A lower bound worked in full for HNSeH, (3e, 3o)

The model geometry is planar Cs, with these bond lengths in Å: N–Se 1.79; N–H1 1.03; Se–H2 1.48. Angles: H1–N–Se 103°, H2–Se–N 95°. Dihedral: H1–N–Se–H2 180°. H is the Coulomb Hamiltonian of 3 electrons in the 3 natural orbitals of a ²A″ CASSCF/cc-pVDZ solution, with 20 inner orbitals (15 a′, 5 a″) kept full.

Orbitals (Cs labels; main atomic weights):
1 (a′): σ(N–H1); N 2p 56%, H1 1s 37%
2 (a″): N 2pπ
3 (a′): σ*(N–H1); H1 1s 57%, N 2p 28%

With E_pq = Σ_σ a†_pσ a_qσ, and leaving out the constant energy of the nuclei and inner orbitals, H = Σ h_pq E_pq + ½ Σ (pq|rs)(E_pq E_rs − δ_qr E_ps). The integrals below, rounded to whole millihartrees (mEh), define this finite model, whose lower bounds say nothing about the continuum. Those not related to them by permutation symmetry are zero.
h₁₁ = −1969, h₂₂ = −1472, h₃₃ = −1060, h₁₃ = −169
(11|11) = 723, (22|22) = 603, (33|33) = 758, (11|22) = 526, (11|33) = 712, (22|33) = 529
(12|12) = 32, (13|13) = 189, (23|23) = 25
(11|13) = 42, (12|23) = 23, (13|22) = 136, (13|33) = 25

Enclose its lowest doublet energy E by a trial state and a certificate short enough to check.

Energy bounds are rounded outwards (lower ones down, upper ones up), and floors on eigenvalues and the certificate's constant are rounded down. Gaps come from the printed energies.

The determinant Φ with occupations |210⟩ has E₀ = 2h₁₁ + h₂₂ + (11|11) + 2(11|22) − (12|12) = −3667. These orthogonal functions have its spin:
E₃₁²Φ/2, with coupling to Φ (13|13) = 189, lies −2h₁₁ + 2h₃₃ − (11|11) + (33|33) − 2(11|22) + 2(22|33) + (12|12) − (23|23) = 1866 above it
E₂₁E₃₂Φ, with squared norm 2 and coupling to Φ −h₁₃ − (11|13) + 2(12|23) − (13|22) = 37
On Φ and these, H − E₀ has the lower triangle [0; 189, 1866; 37, −15, 1716]. The coefficients 1, −0.1, −0.02 give E ≤ −3667 − 19.9936/1.0108 ≤ −3686.77. Full CI, which is numerically exact, gives E ≤ −3687.151, so the correlation energy E₀ − E is 20.151 mEh.

On 3 electrons, H is a sum over pairs of K = (h + h′)/2 + v, where h and h′ act on the pair's two electrons and v is their repulsion. A doublet has on average 1.5 singlet and 1.5 triplet pairs. Each costs at least K's lowest eigenvalue for its spin (the D condition). The normalized pair 11 has 2×(−1969)/2 + 723 = −1246.0, and 12 has (−1969 − 1472)/2 + 526 ± 32. Here are K's blocks, as rounded lower triangles, each with a floor on its eigenvalues that was proved by exact elimination.
Singlet 11, 13, 22, 33: [−1246.0; −60.1, −613.5; 32.0, 32.5, −869.0; 189.0, −84.1, 25.0, −302.0] ≥ −1287.3
Singlet 12, 23: [−1162.5; 74.5, −712.0] ≥ −1174.6
Triplet 12, 23: [−1226.5; −28.5, −762.0] ≥ −1228.3
Triplet 13: −991.5
So E ≥ −1.5×1287.3 − 1.5×1228.3 = −3773.4, a gap of 428% of the correlation energy.

Holes give the Q condition. The full shell has the Fock elements F₁₁ = −1969 + 723 + 2×526 − 32 + 2×712 − 189 = 1009, F₂₂ = −1472 + 603 + 2×526 − 32 + 2×529 − 25 = 1184, F₃₃ = −1060 + 758 + 2×712 − 189 + 2×529 − 25 = 1966 and F₁₃ = 147, and the energy tr(h + F) = −342. Its 3 holes have −F for h and the same repulsion, and form 1.5 singlet and 1.5 triplet pairs.
Singlet 11, 13, 22, 33: [−286.0; −44.5, −586.5; 32.0, 32.5, −581.0; 189.0, −68.6, 25.0, −1208.0] ≥ −1251.2
Singlet 12, 23: [−538.5; 85.5, −1021.0] ≥ −1035.8
Triplet 12, 23: [−602.5; −39.5, −1071.0] ≥ −1074.4
Triplet 13: −964.5
So E ≥ −342 − 1.5×1251.2 − 1.5×1074.4 = −3830.4, a gap of 711%.

Subtracting squares first does better. Let γ_pq = ⟨E_pq⟩ and Γ_pq,rs = Σ_στ ⟨a†_pσ a†_qτ a_sτ a_rσ⟩ = Γ_qp,sr = Γ_rs,pq in a real state, so that ⟨H⟩ = Σ h_pq γ_pq + ½ Σ (pr|qs) Γ_pq,rs. ‖B‖² is ⟨B†B⟩ summed over any spin components, P†_pq = a†_p↑a†_q↓ + a†_q↑a†_p↓ (one term if p = q), and σ_pq = a†_p σ a_q with Pauli's matrices.
s₁ = ‖P†₁₃ − 0.22P†₁₁ − 0.02P†₃₃‖² = 2.0488 − 1.0484γ₁₁ − 1.0004γ₃₃ + 0.48γ₁₃ + 0.0242Γ₁₁,₁₁ + Γ₁₃,₁₃ + Γ₁₃,₃₁ + 0.0002Γ₃₃,₃₃ − 0.44Γ₁₁,₁₃ + 0.0044Γ₁₁,₃₃ − 0.04Γ₁₃,₃₃
s₂ = ‖σ₁₃ − 0.1σ₃₁ − 0.04σ₂₂‖² = 0.03γ₁₁ + 0.0048γ₂₂ + 3γ₃₃ − 2.02Γ₁₃,₁₃ − 1.01Γ₁₃,₃₁ − 0.0048Γ₂₂,₂₂ + 0.6Γ₁₁,₃₃ + 0.144Γ₁₂,₂₃ + 0.072Γ₁₂,₃₂
s₃ = ‖P†₂₂ + 0.21P†₁₁‖² = 1.0441 − 0.0441γ₁₁ − γ₂₂ + 0.02205Γ₁₁,₁₁ + 0.5Γ₂₂,₂₂ + 0.21Γ₁₁,₂₂

In ⟨H⟩ − 328s₁ − 289.4s₂ − 129.8s₃, these coefficients change:
constant: −2.0488×328 − 1.0441×129.8 ≥ −807.54
γ₁₁: −1969 + 1.0484×328 − 0.03×289.4 + 0.0441×129.8 ≈ −1628.08
γ₂₂: −1472 − 0.0048×289.4 + 129.8 ≈ −1343.59
γ₃₃: −1060 + 1.0004×328 − 3×289.4 ≈ −1600.07
γ₁₃: −338 − 0.48×328 = −495.44
Γ₁₁,₁₁: 361.5 − 0.0242×328 − 0.02205×129.8 ≈ 350.7
Γ₁₃,₁₃: 712 − 328 + 2.02×289.4 ≈ 968.59
Γ₁₃,₃₁: 189 − 328 + 1.01×289.4 ≈ 153.29
Γ₂₂,₂₂: 301.5 + 0.0048×289.4 − 0.5×129.8 ≈ 237.99
Γ₃₃,₃₃: 379 − 0.0002×328 ≈ 378.93
Γ₁₁,₁₃: 84 + 0.44×328 = 228.32
Γ₁₁,₂₂: 32 − 0.21×129.8 ≈ 4.74
Γ₁₁,₃₃: 189 − 0.0044×328 − 0.6×289.4 ≈ 13.92
Γ₁₂,₂₃: 46 − 0.144×289.4 ≈ 4.33
Γ₁₂,₃₂: 272 − 0.072×289.4 ≈ 251.16
Γ₁₃,₃₃: 50 + 0.04×328 = 63.12
Sharing each, unrounded, among its equal moments gives new integrals, and a new K.
Singlet 11, 13, 22, 33: [−926.68; −13.72, −492.19; 4.74, 32.53, −867.61; 13.92, −130.53, 25.00, −842.20] ≥ −929.18
Singlet 12, 23: [−927.84; 3.88, −917.83] ≥ −929.17
Triplet 12, 23: [−991.84; 0.44, −967.83] ≥ −991.85
Triplet 13: at least −798.79
So E ≥ −807.54 − 1.5×929.18 − 1.5×991.85 ≥ −3689.09, a gap of 9.6%, and with the short trial state −3689.09 ≤ E ≤ −3686.77.

What each square buys, with the weights optimized afresh each time:
square | E ≥ with those up to it | E ≥ with all but it
s₁ | −3710.1 | −3759.7
s₂ | −3700.6 | −3707.4
s₃ | −3689.1 | −3700.6

A semidefinite program over all squares of aa, a†a† and a†a (DQG) certifies −3687.543 (a gap of 1.9%, in 0.05 s). Adding T1 and T2′, the sums of two squares of cubic operators whose three-electron terms cancel, gives −3687.152 (exact but for rounding).